A particle in a convex hexagon

The vertices are A(0, 0), B(2, 0), C(6, 1), D(5, 3), E(1, 5) and F(0, 2). Bound the lowest eigenvalue λ of the continuum −∇² with hard walls.

Bounds are rounded outwards (lower ones down, upper ones up), and mean energies are rounded up. Gaps and errors come from the printed bounds.

Each side has a linear function d that vanishes on it, and a point's distance from it is d/|∇d|.

side | function | length | value at (2, 2) | length/distance
AB | d₁ = y | 2 | 2 | 1
BC | d₂ = 4y + 2 − x | √17 | 8 | 17/8
CD | d₃ = 13 − 2x − y | √5 | 7 | 5/7
DE | d₄ = 11 − x − 2y | 2√5 | 5 | 2
EF | d₅ = 3x + 2 − y | √10 | 6 | 5/3
FA | d₆ = x | 2 | 2 | 1

The area is S = 19.5, the perimeter P = 17.994, and the last column adds up to Q = 8.5060. As 7d₂ + 11d₄ + 6d₅ = 147, the inradius is R ≤ 147/(7√17 + 11√5 + 6√10) ≤ 2.030. With j = 2.4048255… the first zero of J₀, the classical inequalities for convex regions give:

name | inequality | bound
Hersch | λ ≥ (π/2R)² | 0.5987
Makai | λ ≥ (πP/4S)² | 0.5252
Faber–Krahn | λ ≥ πj²/S | 0.9317
Pólya–Szegő | λ ≤ j²Q/2S | 1.262
Pólya | λ ≤ (πP/2S)² | 2.101

Next, |∇ψ|² = (3/35)(∂xψ − 2∂yψ)² + (5/77)(2∂xψ + 3∂yψ)² + (4/55)(3∂xψ − ∂yψ)². The longest chords in these directions are (7/3)×(1, −2) (between E and (10/3, 1/3)), (11/8)×(2, 3) (between A and (11/4, 33/8)) and (19/10)×(3, −1) (between C and (3/10, 29/10)). On a chord t×v, the squared derivative along v costs at least π²/t², so λ ≥ π²(27/1715 + 320/9317 + 80/3971) ≥ 0.6931.

Barta's bound is the infimum of −∇²φ/φ for a positive φ. With φ = d₂ d₃^0.1 d₄^0.9 d₅^0.8 d₆^0.2 that ratio is

0.45/d₃² + 0.45/d₄² + 1.6/d₅² + 0.16/d₆² + 0.4/(d₂d₃) + 12.6/(d₂d₄) + 11.2/(d₂d₅) + 0.4/(d₂d₆) − 0.72/(d₃d₄) + 0.8/(d₃d₅) + 0.08/(d₃d₆) + 1.44/(d₄d₅) + 0.36/(d₄d₆) − 0.96/(d₅d₆).

Exact Bernstein coefficients on 16 triangles show it to be at least 0.688. At (2.1, 2.3), where d = (2.3, 9.1, 6.5, 4.3, 6, 2.1), it is 0.6906. This bound is below Faber–Krahn's.

Crouzeix–Raviart elements prove λ₂ ≥ 2.27, so Temple's bound is mean − variance/(2.27 − mean). The trial states are d₁d₂d₃d₄d₅d₆ times a polynomial. The mean energy and variance below belong to the polynomial that is best for Temple, and Rayleigh's upper bound has its own.

degree | terms | mean | variance | Temple | Rayleigh | gap/Rayleigh | time
0 | 1 | 1.181 | 0.716 | 0.523 | 1.181 | 56% | 9 ms
1 | 3 | 1.175 | 0.710 | 0.526 | 1.133 | 54% | 10 ms
2 | 6 | 1.192 | 0.711 | 0.532 | 1.110 | 52% | 10 ms
4 | 15 | 1.234 | 0.534 | 0.718 | 1.087 | 34% | 20 ms
6 | 28 | 1.231 | 0.441 | 0.806 | 1.080 | 25% | 40 ms
8 | 45 | 1.234 | 0.395 | 0.852 | 1.0760 | 21% | 60 ms

Lehmann–Goerisch with 751 quintic finite-element functions gives 1.072911 ≤ λ ≤ 1.072912. Measured from the latter, Temple's error at degree 8 is about 72 times Rayleigh's. At B, with 166.0°, ψ grows as r^1.08, but these polynomials as r².